Free energy of the Ashkin–Teller model on the bilayer kagome lattice

The infinite bilayer kagome lattice has sites A to F in each cell (x,y). The bonds are A–B, A–C, A–C(−1,0), A–E, A–E(0,−1), B–D, B–D(−1,0), B–F, B–F(0,−1), C–D, C–E, C–E(1,−1), D–F, D–F(1,−1), E–F and their translates, where a bare letter means cell 0. Each site has an arrow at 0, 1, 2 or 3 right angles. δᵢⱼ is 1 for parallel arrows, oᵢⱼ is 1 for opposite ones, and both are otherwise 0. The Boltzmann weight has a factor (7/8)^δᵢⱼ · (3/2)^oᵢⱼ for each bond. Z sums these weights on a box of N sites with free boundaries. Bound p = lim (ln Z)/N, which is −βf per site.

Bounds are rounded outwards (lower ones down, upper ones up). Gaps and percentages come from the printed numbers.

The best product state found is uniform. By Gibbs–Bogoliubov, p is at least any state's entropy plus its mean log weight, here ln 4 + (5/8) ln(7/8) + (5/8) ln(3/2), so p ≥ 1.5562.

Order the sites by y, then x, then letter, and write the weight as a product of one factor W per site, which depends on that site and on a few earlier ones, its shield. Summing over the last site turns its W into a number R(shield), and so on backwards, so each site multiplies Z by between min R and max R. Moving a positive factor from some sites in one W to their translates in another leaves p unchanged, and can make R more even. Each site is numbered 0, and its shield 1, 2, … is the first k of its list, but always includes those before the semicolon, with which it interacts.
A: C(−1,0), E(0,−1); E(1,−1), D(−1,0), F(0,−1), F(1,−1)
B: A, D(−1,0), F(0,−1); F(1,−1), E(1,−1), F(−1,0)
C: A, E(1,−1); B, F(1,−1), E(2,−1), F(2,−1)
D: C, B, F(1,−1); F(2,−1), A, E(1,−1)
E: C, A; D, B, E(−1,0), F(−1,0)
F: E, D, B; F(−1,0), E(−1,0), F(2,−1)
Shield states are listed up to rotations and reflections of all the spins together.

With nothing moved, only the sites that interact with site 0 matter.
A: W = (7/8)^(δ₀₁ + δ₀₂) · (3/2)^(o₀₁ + o₀₂), so R(00) = 49/64 + 2 + 9/4 = 321/64, R(01) = 2×7/8 + 2×3/2 = 19/4, R(02) = 2×21/16 + 2 = 37/8.
B: W = (7/8)^(δ₀₁ + δ₀₂ + δ₀₃) · (3/2)^(o₀₁ + o₀₂ + o₀₃), so R(000) = 343/512 + 2 + 27/8 = 3095/512, R(001) = R(010) = R(011) = 49/64 + 7/8 + 9/4 + 3/2 = 345/64, R(002) = R(020) = R(022) = 147/128 + 2 + 63/32 = 655/128, R(012) = R(013) = R(021) = 2×21/16 + 7/8 + 3/2 = 5.
C: W = (7/8)^(δ₀₁ + δ₀₂) · (3/2)^(o₀₁ + o₀₂), so R(00) = 49/64 + 2 + 9/4 = 321/64, R(01) = 2×7/8 + 2×3/2 = 19/4, R(02) = 2×21/16 + 2 = 37/8.
D: W = (7/8)^(δ₀₁ + δ₀₂ + δ₀₃) · (3/2)^(o₀₁ + o₀₂ + o₀₃), so R(000) = 343/512 + 2 + 27/8 = 3095/512, R(001) = R(010) = R(011) = 49/64 + 7/8 + 9/4 + 3/2 = 345/64, R(002) = R(020) = R(022) = 147/128 + 2 + 63/32 = 655/128, R(012) = R(013) = R(021) = 2×21/16 + 7/8 + 3/2 = 5.
E: W = (7/8)^(δ₀₁ + δ₀₂) · (3/2)^(o₀₁ + o₀₂), so R(00) = 49/64 + 2 + 9/4 = 321/64, R(01) = 2×7/8 + 2×3/2 = 19/4, R(02) = 2×21/16 + 2 = 37/8.
F: W = (7/8)^(δ₀₁ + δ₀₂ + δ₀₃) · (3/2)^(o₀₁ + o₀₂ + o₀₃), so R(000) = 343/512 + 2 + 27/8 = 3095/512, R(001) = R(010) = R(011) = 49/64 + 7/8 + 9/4 + 3/2 = 345/64, R(002) = R(020) = R(022) = 147/128 + 2 + 63/32 = 655/128, R(012) = R(013) = R(021) = 2×21/16 + 7/8 + 3/2 = 5.
Hence 37/8 × 5 × 37/8 × 5 × 37/8 × 5 ≤ e^(6p) ≤ 321/64 × 3095/512 × 321/64 × 3095/512 × 321/64 × 3095/512, and 1.570 ≤ p ≤ 1.706.

At k = 2, move factors from 1,2 of A to 0,2 of C; 2,3 of B to 0,3 of D; 1,2 of E to 0,1 of C and 2,3 of F to 0,2 of D.
A: W = (7/8)^(δ₀₁ + δ₀₂) · (3/2)^(o₀₁ + o₀₂) · (16/17)^δ₁₂ · (32/31)^o₁₂, so R(00) = 49/68 + 2×16/17 + 36/17 = 321/68, R(01) = 2×7/8 + 2×3/2 = 19/4, R(02) = 2×42/31 + 2×32/31 = 148/31.
B: W = (7/8)^(−o₂₃ + δ₀₁ + δ₀₂ + δ₀₃) · (3/2)^(o₀₁ + o₀₂ + o₀₃) · (35/36)^δ₂₃, so R(000) = 0.6513 + 2×0.9722 + 3.2813 = 5.877, R(001) = R(010) = 5.391, R(002) = R(020) = 5.848, R(011) = 5.241, R(012) = R(021) = 5.000, R(013) = 5.714, R(022) = 1.914 + 2×0.972 + 1.117 = 4.975.
C: W = (7/8)^(δ₀₁ + δ₀₂) · (3/2)^(o₀₁ + o₀₂) · (17/16)^(δ₀₁ + δ₀₂) · (31/32)^(o₀₁ + o₀₂), so R(00) = 0.864 + 2 + 2.112 = 4.976, R(01) = 2×0.930 + 2×1.453 = 4.766, R(02) = 2×1.351 + 2 = 4.702.
D: W = (7/8)^(o₀₃ + δ₀₁ + δ₀₂ + δ₀₃) · (3/2)^(o₀₁ + o₀₂ + o₀₃) · (36/35)^δ₀₃ · (11/13)^o₀₂, so R(000) = 0.689 + 2 + 2.499 = 5.188, R(001) = 4.882, R(002) = 4.718, R(010) = 4.900, R(011) = 4.828, R(012) = 4.643, R(013) = 4.666, R(020) = 4.722, R(021) = 1.1106 + 0.9000 + 2×1.3125 ≈ 4.636, R(022) = 4.639.
E: W = (7/8)^(δ₀₁ + δ₀₂) · (3/2)^(o₀₁ + o₀₂) · (16/17)^δ₁₂ · (32/31)^o₁₂, so R(00) = 49/68 + 2×16/17 + 36/17 = 321/68, R(01) = 2×7/8 + 2×3/2 = 19/4, R(02) = 2×42/31 + 2×32/31 = 148/31.
F: W = (7/8)^(δ₀₁ + δ₀₂ + δ₀₃) · (3/2)^(o₀₁ + o₀₂ + o₀₃) · (13/11)^o₂₃, so R(000) = 0.670 + 2 + 3.375 = 6.045, R(001) = R(010) = R(011) = 0.766 + 0.875 + 2.250 + 1.500 = 5.391, R(002) = R(020) = 1.357 + 2×1.182 + 2.327 = 6.048, R(012) = R(021) = 2×1.3125 + 0.8750 + 1.5000 = 5.000, R(013) = 1.034 + 2×1.551 + 1.773 = 5.909, R(022) = 1.969 + 2 + 1.148 = 5.117.
Hence, rounding outwards, 321/68 × 4.975 × 4.701 × 4.635 × 321/68 × 5.000 ≤ e^(6p) ≤ 148/31 × 5.878 × 4.976 × 5.188 × 148/31 × 6.048, and 1.566 ≤ p ≤ 1.659.

Next, arbitrary moved factors are optimized for each side separately, the lower one by a local search. The upper bound is then the Markov entropy decomposition, which replaces the entropy per site by that of a site given its shield. Gaps are relative to Δ = p − 1.5563, the gain over uniformly random states, which is 0.0513 at the midpoint of the best bounds.
k | shield states | p ≥ | p ≤ | gap/Δ | time
2 | 39 | 1.583 | 1.645 | 121% | 0.1 s
3 | 60 | 1.588 | 1.629 | 80% | 0.1 s
4 | 216 | 1.599 | 1.618 | 37% | 0.2 s
5 | 816 | 1.6054 | 1.6101 | 9.2% | 0.5 s
6 | 3,168 | 1.60708 | 1.60806 | 1.9% | 6 s

The Bethe approximation, 1.6103, lies 4.4% of Δ above the best upper bound. At k = 4, the upper bound is 1.706 with nothing moved, no better with one-site factors, 1.619 with pairs and 1.618 with triples, as with all factors.

The local distribution that attains the k = 6 upper bound has, uncertified, ⟨δᵢⱼ⟩ = 0.207 and ⟨oᵢⱼ⟩ = 0.339, against 0.250 and 0.250 in the product state. With the weight (3/2)^(oᵢⱼ) changed to w^(oᵢⱼ), w = 10/7 gives p ≤ 1.56737 and w = 63/40 gives p ≤ 1.65008. As p is convex in ln w, with slope (5/2)⟨oᵢⱼ⟩, chords to p ≥ 1.60708 prove 0.325 ≤ ⟨oᵢⱼ⟩ ≤ 0.353, averaged over bonds.